A local average in the spin-1 Ising antiferromagnet in a field on the edge-decorated honeycomb lattice

The infinite edge-decorated honeycomb lattice has sites A to E in each cell (x,y). The bonds are A–B, A–C, A–E(0,−1), B–D(−1,0), C–D, D–E and their translates, where a bare letter means cell 0. Each site has a spin σ = +1, 0 or −1. The Boltzmann weight has a factor (1/3)^(σᵢσⱼ) for each bond and 2^σᵢ for each site. Bound ⟨σᵢ⟩ on site D, averaged over the lattice's symmetries, in any periodic Gibbs state.

Bounds are rounded outwards (lower ones down, upper ones up), and the gaps between them come from the printed numbers.

Averaging over lattice symmetries keeps a state Gibbs. In a Gibbs state any finite set of free sites has Boltzmann probabilities given its boundary (the Dobrushin–Lanford–Ruelle equations), but the boundary's distribution is unknown. So any quantity's average lies between its least and greatest conditional mean, and terms that average to zero by symmetry may be added to it first. The tables give these conditional means, with one boundary state for each distinct row of means, and in each ⟨X⟩ is the wanted average.

Let site 0 = A be free, with the boundary 1 = B, 2 = C, 3 = E(0,−1). Take X = σ₀.
boundary | odds +:0:− | X
+++ | 4:54:729 | −725/787
++0 | 4:18:81 | −77/103
++− | 4:6:9 | −5/19
+0− | 4:2:1 | 3/7
+−− | 36:6:1 | 35/43
0−− | 324:18:1 | 323/343
−−− | 2916:54:1 | 2915/2971
X is least at +++, so ⟨X⟩ ≥ −725/787. X is greatest at −−−, so ⟨X⟩ ≤ 2915/2971.

Let sites 0 = A, 1 = B and 2 = C be free, with the boundary 3 = E(0,−1), 4 = D(−1,0), 5 = D. Take X = σ₀, Y = (σ₁σ₅ + σ₂σ₄)/2 and V = (σ₃σ₄ + σ₃σ₅)/2. By symmetry ⟨Y⟩ = ⟨V⟩.
boundary | X | Y | V | X + (2/7)(Y − V) | X − (1/4)(Y − V)
+++ | 0.069 | −0.221 | 1 | −0.280 | 0.374
++0 | −0.420 | 0.265 | 1/2 | −0.487 | −0.361
++− | −0.637 | 0.336 | 0 | −0.541 | −0.721
+00 | −0.733 | 0 | 0 | −0.733 | −0.733
+0− | −0.832 | −0.370 | −1/2 | −0.795 | −0.865
+−− | −0.88796 | −0.92390 | −1 | −0.86622 | −0.907
0++ | 0.7271 | −0.5998 | 0 | 0.556 | 0.8771
0+0 | 0.396 | 0.045 | 0 | 0.409 | 0.385
0+− | 0.0698 | 0.4613 | 0 | 0.202 | −0.046
000 | −81/835 | 0 | 0 | −0.097 | −0.097
00− | −0.399 | −0.262 | 0 | −0.474 | −0.334
0−− | −0.610 | −0.867 | 0 | −0.858 | −0.393
−++ | 0.9323 | −0.7128 | −1 | 1.014 | 0.861
−+0 | 0.843 | −0.083 | −1/2 | 0.962 | 0.739
−+− | 0.708 | 0.557 | 0 | 0.867 | 0.569
−00 | 0.637 | 0 | 0 | 0.637 | 0.637
−0− | 0.3825 | −0.0515 | 1/2 | 0.225 | 0.520
−−− | 0.070 | −0.703 | 1 | −0.417 | 0.496
X + (2/7)(Y − V) is least at +−−, so ⟨X⟩ ≥ −0.8663. X − (1/4)(Y − V) is greatest at 0++, so ⟨X⟩ ≤ 0.8771.

Using every such identity gives a linear program for the boundary states' probabilities. Each row below adds one set of free sites, which replaces any that it contains. Gaps are relative to |⟨σᵢ⟩|, which is 0.734 at the Monte Carlo estimate.
region added | unknowns | ⟨σᵢ⟩ ≥ | ⟨σᵢ⟩ ≤ | gap | time
each single site | 16 | −0.826 | 0.798 | 221% | 0.01 s
A, B | 18 | −0.792 | 0.456 | 170% | 0.01 s
A, B, C | 18 | −0.777 | −0.188 | 80% | 0.01 s
D(−1,0), A, B | 45 | −0.774 | −0.190 | 80% | 0.02 s
E(0,−1), A, B, C | 37 | −0.773 | −0.328 | 61% | 0.01 s
C(−1,0), D(−1,0), A, B, C | 55 | −0.759 | −0.436 | 44% | 0.06 s
C(−1,0), D(−1,0), E(−1,0), A, B, C | 81 | −0.754 | −0.544 | 29% | 0.4 s
E(0,−1), C(−1,0), D(−1,0), E(−1,0), A, B, C | 27 | −0.754 | −0.547 | 28% | 0.2 s

In row 5, the range is [−0.863, 0.826] from one region and its own symmetries alone, [−0.781, −0.175] with identities between single sites and [−0.773, −0.328] with those between pairs. With the weight (1/3)^(σᵢσⱼ) changed to w^(σᵢσⱼ), row 5 gives [−0.996, 0.997] at w = 1/8, [−0.975, 0.957] at w = 1/5, [−0.090, −0.049] at w = 1/2 and [0.166, 0.170] at w = 2/3.